The second gap of the optical superlattice −4 cos 2x − 6 cos 4x + 8 cos 6x

An atom on the infinite line has H = −d²/dx² + V with V = −4 cos 2x − 6 cos 4x + 8 cos 6x, of period π, in recoil units. Bound the gap between bands 2 and 3.

Bounds are rounded outwards (lower ones down, upper ones up). Percentages, and bounds on the gap for this V, come from the printed numbers.

V is even, so by Floquet theory gap n lies between the levels aₙ and bₙ that grow out of cos nx and sin nx. Here they are a₂ and b₂, of period π. Subdividing the period proves V ≥ v = −10.1, against −18 from the amplitudes alone.

a₂ is the second level among 1, cos 2x, cos 4x, …, where
V × 1 = −4 cos 2x − 6 cos 4x + 8 cos 6x
V cos 2x = −2 − 3 cos 2x + 2 cos 4x − 3 cos 6x + 4 cos 8x
V cos 4x = −3 + 2 cos 2x − 2 cos 6x − 3 cos 8x + 4 cos 10x
V cos 6x = 4 − 3 cos 2x − 2 cos 4x − 2 cos 8x − 3 cos 10x + 4 cos 12x
Twice the mean of f(H − E)g, for f and g up to cos 6x, is the matrix

  [−2E, −4, −6, 8]
  [−4, 1 − E, 2, −3]
  [−6, 2, 16 − E, −2]
  [8, −3, −2, 36 − E]

At E = 1.49 its pivots in Gaussian elimination (exact in sign) are −2.98, 4.88, 5.87 and −0.411. As two are negative, min–max gives a₂ < 1.49. On the omitted waves H − E ≥ q² + v − E, where q ≥ 8 is the wave number. So the Schur complement is at least the matrix minus Σ uuᵀ/(q² + v − E), with u each wave's column of couplings. For the lower bound take E = 1.18:

omitted | u | denominator
cos 8x | (0, 4, −3, −2) | 64 − 10.1 − 1.18 = 52.72
cos 10x | (0, 0, 4, −3) | 100 − 10.1 − 1.18 = 88.72
cos 12x | (0, 0, 0, 4) | 144 − 10.1 − 1.18 = 132.72

The entries that change are
(2, 2): −0.18 − 16/52.72 ≈ −0.48349
(2, 3): 2 + 12/52.72 ≈ 2.22762
(2, 4): −3 + 8/52.72 ≈ −2.84825
(3, 3): 14.82 − 9/52.72 − 16/88.72 ≈ 14.46894
(3, 4): −2 − 6/52.72 + 12/88.72 ≈ −1.97855
(4, 4): 34.82 − 4/52.72 − 9/88.72 − 16/132.72 ≈ 34.52213

The pivots become −2.36, 6.30, 5.31 and 0.105. As only one is negative, a₂ ≥ 1.18.

b₂ is the lowest level among sin 2x, sin 4x, sin 6x, …, where
V sin 2x = 3 sin 2x − 6 sin 4x − 3 sin 6x + 4 sin 8x
V sin 4x = −6 sin 2x − 2 sin 6x − 3 sin 8x + 4 sin 10x
V sin 6x = −3 sin 2x − 2 sin 4x − 2 sin 8x − 3 sin 10x + 4 sin 12x
V sin 8x = 4 sin 2x − 3 sin 4x − 2 sin 6x − 2 sin 10x − 3 sin 12x + 4 sin 14x
Up to sin 8x the matrix is

  [7 − E, −6, −3, 4]
  [−6, 16 − E, −2, −3]
  [−3, −2, 36 − E, −2]
  [4, −3, −2, 64 − E]

At E = 3.54 its pivots are 3.46, 2.06, 4.62 and −2.11. As one is negative, b₂ < 3.54. For the lower bound take E = 3.5:

omitted | u | denominator
sin 10x | (0, 4, −3, −2) | 100 − 10.1 − 3.5 = 86.4
sin 12x | (0, 0, 4, −3) | 144 − 10.1 − 3.5 = 130.4
sin 14x | (0, 0, 0, 4) | 196 − 10.1 − 3.5 = 182.4

The entries that change are
(2, 2): 12.5 − 16/86.4 ≈ 12.3148
(2, 3): −2 + 12/86.4 ≈ −1.8611
(2, 4): −3 + 8/86.4 ≈ −2.9074
(3, 3): 32.5 − 9/86.4 − 16/130.4 ≈ 32.2731
(3, 4): −2 − 6/86.4 + 12/130.4 ≈ −1.9774
(4, 4): 60.5 − 4/86.4 − 9/130.4 − 16/182.4 ≈ 60.2970

The pivots become 3.50, 2.03, 5.53 and 6.86. As none is negative, b₂ ≥ 3.5.

So 2.01 ≤ b₂ − a₂ ≤ 2.36. With other numbers of waves in each sector:

waves | a₂ | b₂ | uncertainty/gap | time
2 | [−0.2, 3.4] | [3.29, 4.01] | 189% | 2 ms
3 | [0.9, 2.2] | [3.49, 3.61] | 62% | 2 ms
4 | [1.18, 1.49] | [3.509, 3.538] | 15% | 3 ms
5 | [1.227, 1.250] | [3.5116, 3.5142] | 1.1% | 2 ms
6 | [1.2298, 1.2339] | [3.511855, 3.511904] | 0.18% | 2 ms
7 | [1.23010, 1.23053] | [3.511856, 3.511869] | 0.019% | 2 ms
8 | [1.230130, 1.230149] | [3.5118569, 3.5118580] | 0.00088% | 2 ms

The gap therefore lies in [2.2817079, 2.2817280]. Against b₂ ≈ 3.51186, the upper bound from four waves, 3.53769, is 0.02583 too high and the lower one, 3.50910, is 0.00276 too low. Using the smallest denominator throughout would leave it 0.00396 too low. Aronszajn's projection of V − v on the same waves leaves it 0.00192 too low.

Perturbatively, a₂ − b₂ is about twice the amplitude for scattering from wave number −2 to 2. Keeping only forward steps:
−2 → 0 → 2: (−2)×(−2)/4 ≈ 1.00
−2 → 2: −3
Twice their sum is about −4.00, which is 1.75 times the true value.

Changing one amplitude:

amplitude of cos 6x | a₂ − b₂
−8 | [−3.16, −3.15]
0 | [−3.05, −3.04]
4 | [−2.66, −2.65]
8 | [−2.29, −2.28]
16 | [−1.80, −1.79]
24 | [−1.50, −1.49]